Temple and Schur bounds for Mn₃Cu as a butterfly

Site 1 is Cu²⁺ (s = 1/2); sites 2, 3, 4 are Mn²⁺ (s = 5/2). H = Σ J Sᵢ·Sⱼ over 5 bonds (model values, cm⁻¹):
J = 26 on 1–2
J = 20 on 1–3, 1–4
J = 2 on 2–3, 2–4
Bound E(S), the lowest energy of total spin S, and find the ground state's spin.

Bounds are rounded outwards (lower ones down, upper ones up), and the squared elements w and the terms of Schur's sum are rounded up. Errors and differences come from the printed numbers.

With S(…) summing spins, H is H₀ = 2 S₂·S(3,4) + 20 S₁·S(2,3,4) plus V = 6 S₁·S₂. If S(3,4) and S(2,3,4) have spins a and b, H₀ has Kambe's levels ε = −a(a+1) − 9 b(b+1) + 10 S(S+1) − 16.25. Also 6 S₁·S₂ ≥ −6×(1/2)×(5/2 + 1) = −10.5.

By Weyl, a sector's nth level is at least its nth ε − 10.5; ρ is this bound for n = 2. Its first Kambe state has ⟨H⟩ = η ≥ E, where each bond of V adds J × projection factors × the dot product of the groups it joins. V's squared elements w to other states follow from 6j symbols, and only nonzero ones are listed. Temple gives E ≥ η − Σw/(ρ − η) if η < ρ. The Schur complement gives E ≥ L if L < ρ and Σ w/(ε − 10.5 − L) ≤ η − L.

S = 5, 7 multiplets: (a, b) = (5, 11/2) at ε = −68, (4, 11/2) at −58, (3, 11/2) at −50, (5, 9/2) at 31, …
  η = −68 + 6×(29/143)×(−13/4) = −1583/22, between −71.9546 and −71.9545, and ρ = −68.5.
  To (5, 9/2) at 31: w = 6²×252/121 < 74.98
  Temple: E ≥ −71.9546 − 74.98/3.4545 ≥ −93.660, worse than Weyl's −78.5.
  Schur: L = −72.759 works, as 74.98/93.259 ≤ 0.804 ≤ 0.8044.

S = 6, 5 multiplets: (a, b) = (5, 13/2) at ε = −65, (4, 13/2) at −55, (5, 11/2) at 52, (4, 11/2) at 62, …
  η = −65 + 6×(11/39)×(−15/4) = −1855/26, between −71.3462 and −71.3461, and ρ = −65.5.
  To (5, 11/2) at 52: w = 6²×270/169 < 57.52
  Temple: E ≥ −71.3462 − 57.52/5.8461 ≥ −81.186, worse than Weyl's −75.5.
  Schur: L = −71.854 works, as 57.52/113.354 ≤ 0.5075 ≤ 0.5078.

S = 4, 9 multiplets: (a, b) = (5, 9/2) at ε = −69, (4, 9/2) at −59, (3, 9/2) at −51, (2, 9/2) at −45, …
  η = −69 + 6×(7/99)×(−11/4) = −421/6, between −70.1667 and −70.1666, and ρ = −69.5.
  To (5, 7/2) at 12: w = 6²×182/81 < 80.89
  Temple: E ≥ −70.1667 − 80.89/0.6666 ≥ −191.514, worse than Weyl's −79.5.
  Schur: L = −71.279 works, as 80.89/72.779 ≤ 1.1115 ≤ 1.1123.

S = 3, 11 multiplets: (a, b) = (5, 7/2) at ε = −68, (4, 7/2) at −58, (3, 7/2) at −50, (2, 7/2) at −44, …
  η = −68 + 6×(−11/63)×(−9/4) = −919/14, between −65.6429 and −65.6428, and ρ = −68.5.
  To (5, 5/2) at −5: w = 6²×90/49 < 66.13
  Temple fails, as η ≥ ρ.
  Schur: L = −68.501 works, as 66.13/53.001 ≤ 1.2478 ≤ 2.8581. Only L < ρ stops L from rising, although V doesn't couple the first state to the second.

Diagonalization certifies −72.67115 ≤ E(5) ≤ −72.67114. Errors from that upper end, relative to η − E ≈ −71.9545 + 72.67114 = 0.71664, with Schur and Ritz keeping the lowest Kambe states exactly:
  Weyl: ≥ −78.5 (813%)
  Temple: ≥ −93.660 (2929%)
  1 to 3 states: ≥ −72.759 (12%), ≤ −71.9545 (100%)
  5 states: ≥ −72.67115 (<0.01%), ≤ −72.67114 (<0.01%)
Second-order perturbation theory, −71.9545 − 74.98/99 ≈ −72.712, is too low by 5.7% of η − E.

For other spins Weyl gives E(2) ≥ −75.5 from (5, 5/2), E(7) ≥ −70.5 from (5, 15/2), E(1) ≥ −60.5 from (4, 3/2), and no less for the rest. Schur improves that to E(2) ≥ −65.501. So S = 5 is lowest, by between −71.854 + 72.67114 = 0.81714 and −71.3461 + 72.67115 = 1.32505 cm⁻¹.